Young-diagram inequalities for the SU(5) double comb

For each n ∈ ℤ, the sites aₙ, bₙ and cₙ have five states (colours), P swaps two sites, and

H = Σₙ [P(bₙ, bₙ₊₁) + P(aₙ, bₙ) + P(bₙ, cₙ)].

Bound the ground-state energy per cell, e, in exact rationals.

Bounds are rounded outwards (lower ones down, upper ones up), but values after ≈ are rounded to the nearest. The gap and percentages come from the printed bounds.

Averaged over n, let x = ⟨P(bₙ, bₙ₊₁)⟩ and y = ⟨P(aₙ, bₙ) + P(bₙ, cₙ)⟩/2, so that e = x + 2y. A block here is two groups of sites, with one coupling inside each and one between them. The sum P(A) of all swaps in a group equals Σ(column − row) over the boxes of its Young diagram, which has at most five rows and is written by row lengths. The swaps across are P(A; B) = P(A ∪ B) − P(A) − P(B), and α⊗β → γ gives the diagrams of A, B and A ∪ B. A block's lowest level, averaged over its images under the lattice's symmetries, is a linear inequality on the means, and a linear program combines these.

Single bonds give x ≥ −1 and y ≥ −1, so e ≥ −1 − 2 = −3. Such blocks of three, four, five or six gain nothing in x and y alone.

Bring in the uncoupled p = ⟨P(aₙ, bₙ₊₁) + P(bₙ, aₙ₊₁) + P(bₙ, cₙ₊₁) + P(cₙ, bₙ₊₁)⟩/4, which must cancel in the end:
- 2P(c₁, b₂; b₁) − P(c₁, b₂) is least for [11]⊗[1] → [111], at 2(−3 + 1) − (−1) = −3, tied with [2]⊗[1] → [21], so 2x + 2y − p ≥ −3.
- P(a₁, c₁, a₂, c₂; b₁, b₂) − P(b₁, b₂) is least for [1111]⊗[2] → [21111], at (−9 + 6 − 1) − 1 = −5, tied with [211]⊗[11] → [21111], [211]⊗[2] → [2211] and [22]⊗[2] → [222], so −x + 4y + 4p ≥ −5.
Then e = (4/7)(2x + 2y − p) + (1/7)(−x + 4y + 4p) + (2/7)y ≥ −12/7 − 5/7 − 2/7 = −19/7 ≈ −2.7143. An optimal point is x = −5/7, y = −1, p = −3/7.

Bring in the uncoupled q = ⟨P(aₙ, cₙ)⟩, which must cancel in the end:
- P(b₁, c₁, a₂, c₂, b₃; b₂) is least for [2111]⊗[1] → [21111], at −9 + 5 = −4, so 2x + 2y + p ≥ −4.
- 3P(a₁, c₁, b₂; b₁) − P(a₁, c₁, b₂) is least for [111]⊗[1] → [1111], at 3(−6 + 3) − (−3) = −6, tied with [21]⊗[1] → [211] and [3]⊗[1] → [31], so 3x + 6y − 2p − q ≥ −6.
- P(a₁, c₁) is ±1, so q ≥ −1.
Then e = (2/31)(−x + 4y + 4p) + (6/31)(2x + 2y + p) + (7/31)(3x + 6y − 2p − q) + (7/31)q ≥ −10/31 − 24/31 − 42/31 − 7/31 = −83/31 ≈ −2.6774. An optimal point is x = −25/31, y = −29/31, p = −16/31, q = −1.

All two-group blocks of up to six among seven consecutive sites (ordered a₁, b₁, c₁, a₂, …), with 10 unknowns, give e ≥ −69/26 ≈ −2.6538 from 6 inequalities, a separate certificate that is not printed. The uncoupled p and q were picked with hindsight, by trying subsets of the means in this program's certificate.

From above, take products of antisymmetrized blocks. A swap is −1 inside one, and between blocks its mean is the chance of equal colours. Periods of 1, 2, 3 and 4 cells were searched.
- Single sites, repeated every two cells: give colour 1 to a₁, c₁, a₂, c₂, colour 2 to b₁ and colour 3 to b₂. Then x = 0 and y = 0, so e ≤ 0.
- Pairs, repeated every two cells: antisymmetrize b₁c₁ in colours {1, 2} and b₂c₂ in colours {3, 4}; give colour 5 to a₁, a₂. Then x = 0 and y = (2×0 − 2×1)/4 = −1/2, so e ≤ −1.
- Up to five sites, repeated every two cells: antisymmetrize a₁b₁c₁ in colours {1, 2, 3} and a₂b₂c₂ in colours {1, 4, 5}. Then x = 1/9 and y = −1, so e ≤ −17/9 ≈ −1.8889.

Numerically, weighted clusters of 7 sites certify e ≥ −2.559 (0.09 s for the best cluster tried), and a matrix-product state of bond dimension 32 certifies e ≤ −2.230 (7 s). The gap between the rational bounds −69/26 (from all two-group blocks) and −17/9 is 0.765, about 27% of the best upper bound's depth below the infinite-temperature energy of 0.6.

The matrix-product state has x = −0.351, y = −0.940, p = −0.116 and q = −0.995 (uncertified).